A one-dimensional mixture of three Bose gases and one Fermi gas with contact repulsion

Spinless particles fill an infinite line, with ħ = 1, total density 1 and pair potentials λc δ(x − x′). We bound the ground-state energy per particle, E, at λ = 0.05, 0.2, 0.5 and 2.

Species | Density | Mass | c with A | c with B | c with C | c with D
A (boson) | 0.3 | 1 | 5 | 2 | 0 | 5
B (boson) | 0.1 | 1 | 2 | 6 | 5 | 1
C (boson) | 0.5 | 1 | 0 | 5 | 3 | 1
D (fermion) | 0.1 | 1 | 5 | 1 | 1 | –

Bounds on E and e(γ) are rounded outwards (lower ones down, upper ones up). Gaps come from the printed numbers.

A Lieb–Liniger gas of density n, inverse mass μ and coupling g has the energy density μn³e(γ)/2, with γ = g/(μn). Here e rises from γ at weak coupling to π²/3, and is enclosed from its integral equation, at the unrounded γ. The lowest state of any symmetry is bosonic, so this is a lower bound for any set of species that share μ and g. Split H into such pieces, where the μ's of those that hold a species add to at most its 1/mass, and the g's of those that hold a pair to at most its λc. The pieces' energies add to a lower bound. Like fermions never meet, so their coupling counts as ∞.

λ | Piece | n | μ | g | γ | e(γ) ≥ | Energy
0.05 | BCD | 0.7 | 0.22 | 0.05 | 0.325 | 0.25294 | 0.00954
0.05 | AB | 0.4 | 0.17 | 0.044 | 0.647 | 0.45292 | 0.00246
0.05 | AD | 0.4 | 0.775 | 0.206 | 0.665 | 0.46283 | 0.01148
0.05 | BC | 0.6 | 0.601 | 0.1 | 0.277 | 0.22029 | 0.01430
0.05 | B | 0.1 | 0.009 | 0.106 | 118 | 3.1809 | 0.00001
0.05 | D | 0.1 | 0.005 | ∞ | ∞ | 3.2898 | 0.00001
So E ≥ 0.0378. Unused coupling: AB 0.056, AD 0.044, BC 0.1.
0.2 | BCD | 0.7 | 0.24 | 0.2 | 1.19 | 0.7290 | 0.03001
0.2 | AB | 0.4 | 0.13 | 0.15 | 2.88 | 1.321 | 0.00550
0.2 | AD | 0.4 | 0.756 | 0.82 | 2.71 | 1.273 | 0.03080
0.2 | BC | 0.6 | 0.626 | 0.383 | 1.02 | 0.6487 | 0.04386
0.2 | A | 0.3 | 0.114 | 0.03 | 0.877 | 0.5775 | 0.00089
0.2 | B | 0.1 | 0.004 | 0.467 | 1170 | 3.278 | 0.00001
0.2 | C | 0.5 | 0.134 | 0.017 | 0.254 | 0.2036 | 0.00171
0.2 | D | 0.1 | 0.004 | ∞ | ∞ | 3.289 | 0.00001
So E ≥ 0.1127. Unused coupling: AB 0.25, AD 0.18, BC 0.417.
0.5 | BCD | 0.7 | 0.29 | 0.5 | 2.46 | 1.2005 | 0.05971
0.5 | AD | 0.4 | 0.71 | 2.1 | 7.39 | 2.0854 | 0.04738
0.5 | BC | 0.6 | 0.71 | 1 | 2.35 | 1.1649 | 0.08932
0.5 | A | 0.3 | 0.29 | 0.4 | 4.60 | 1.6994 | 0.00665
So E ≥ 0.2030. Unused coupling: AB 1, AD 0.4, BB 1.5, BC 1.
2 | BCD | 0.7 | 0.37 | 2 | 7.72 | 2.119 | 0.1345
2 | AD | 0.4 | 0.63 | 7.5 | 29.8 | 2.890 | 0.0583
2 | BC | 0.6 | 0.63 | 4 | 10.6 | 2.350 | 0.1599
2 | A | 0.3 | 0.37 | 2.5 | 22.5 | 2.778 | 0.0139
So E ≥ 0.366. Unused coupling: AB 4, AD 2.5, BB 6, BC 4.

From above, a group of species shares one Lieb–Liniger wavefunction, with μ averaged over its particles and g over its pairs. Groups that overlap are independent, and add the mean field λc n n′ for each two of their species. Separate domains divide the line; n is then the density inside one, and its energy is weighted by its share.

λ | Group | Domain (share) | n | μ | g | γ | e(γ) ≤ | Energy
0.05 | A | 1 (0.85) | 6/17 | 1 | 0.25 | 0.708 | 0.4874 | 0.00911
0.05 | C | 1 (0.85) | 10/17 | 1 | 0.15 | 0.255 | 0.2046 | 0.01770
0.05 | D | 1 (0.85) | 2/17 | 1 | ∞ | ∞ | 3.290 | 0.00228
0.05 | B | 2 (0.15) | 2/3 | 1 | 0.3 | 0.450 | 0.3349 | 0.00744
Mean field adds 0.01176, so E ≤ 0.0483.
0.2 | A | 1 (0.7) | 3/7 | 1 | 1 | 2.33 | 1.161 | 0.03199
0.2 | C | 1 (0.7) | 5/7 | 1 | 0.6 | 0.840 | 0.5583 | 0.07121
0.2 | B | 2 (0.3) | 1/3 | 1 | 1.2 | 3.60 | 1.499 | 0.00833
0.2 | D | 2 (0.3) | 1/3 | 1 | ∞ | ∞ | 3.290 | 0.01828
Mean field adds 0.00667, so E ≤ 0.1365.
0.5 | A | 1 (0.74) | 15/37 | 1 | 2.5 | 6.17 | 1.9409 | 0.04785
0.5 | C | 1 (0.74) | 25/37 | 1 | 1.5 | 2.22 | 1.1243 | 0.12832
0.5 | B | 2 (0.26) | 5/13 | 1 | 3 | 7.80 | 2.1270 | 0.01573
0.5 | D | 2 (0.26) | 5/13 | 1 | ∞ | ∞ | 3.2899 | 0.02433
Mean field adds 0.01923, so E ≤ 0.2355.
2 | A | 1 (0.75) | 0.4 | 1 | 10 | 25.0 | 2.824 | 0.0678
2 | C | 1 (0.75) | 2/3 | 1 | 6 | 9.00 | 2.235 | 0.2483
2 | B | 2 (0.25) | 0.4 | 1 | 12 | 30.0 | 2.894 | 0.0232
2 | D | 2 (0.25) | 0.4 | 1 | ∞ | ∞ | 3.290 | 0.0263
Mean field adds 0.0800, so E ≤ 0.446.

Method | λ = 0.05 | λ = 0.2 | λ = 0.5 | λ = 2
E ≥, pieces of one species (0.03 s per λ) | 0.0245 | 0.0680 | 0.1169 | 0.194
E ≥, pieces of up to two species (0.09 s) | 0.0359 | 0.1077 | 0.1931 | 0.339
E ≥, pieces of up to three species (0.1 s) | 0.0378 | 0.1127 | 0.2030 | 0.366
E ≥, pieces of up to four species (0.1 s) | 0.0378 | 0.1127 | 0.2030 | 0.366
E ≤, all independent | 0.0506 | 0.1721 | 0.3770 | 1.235
E ≤, one group | 1.6450 | 1.6450 | 1.6450 | 1.645
E ≤, all apart | 0.1133 | 0.3118 | 0.5664 | 1.092
E ≤, best grouping | 0.0483 | 0.1365 | 0.2355 | 0.446
best gap/upper bound | 22% | 17% | 14% | 18%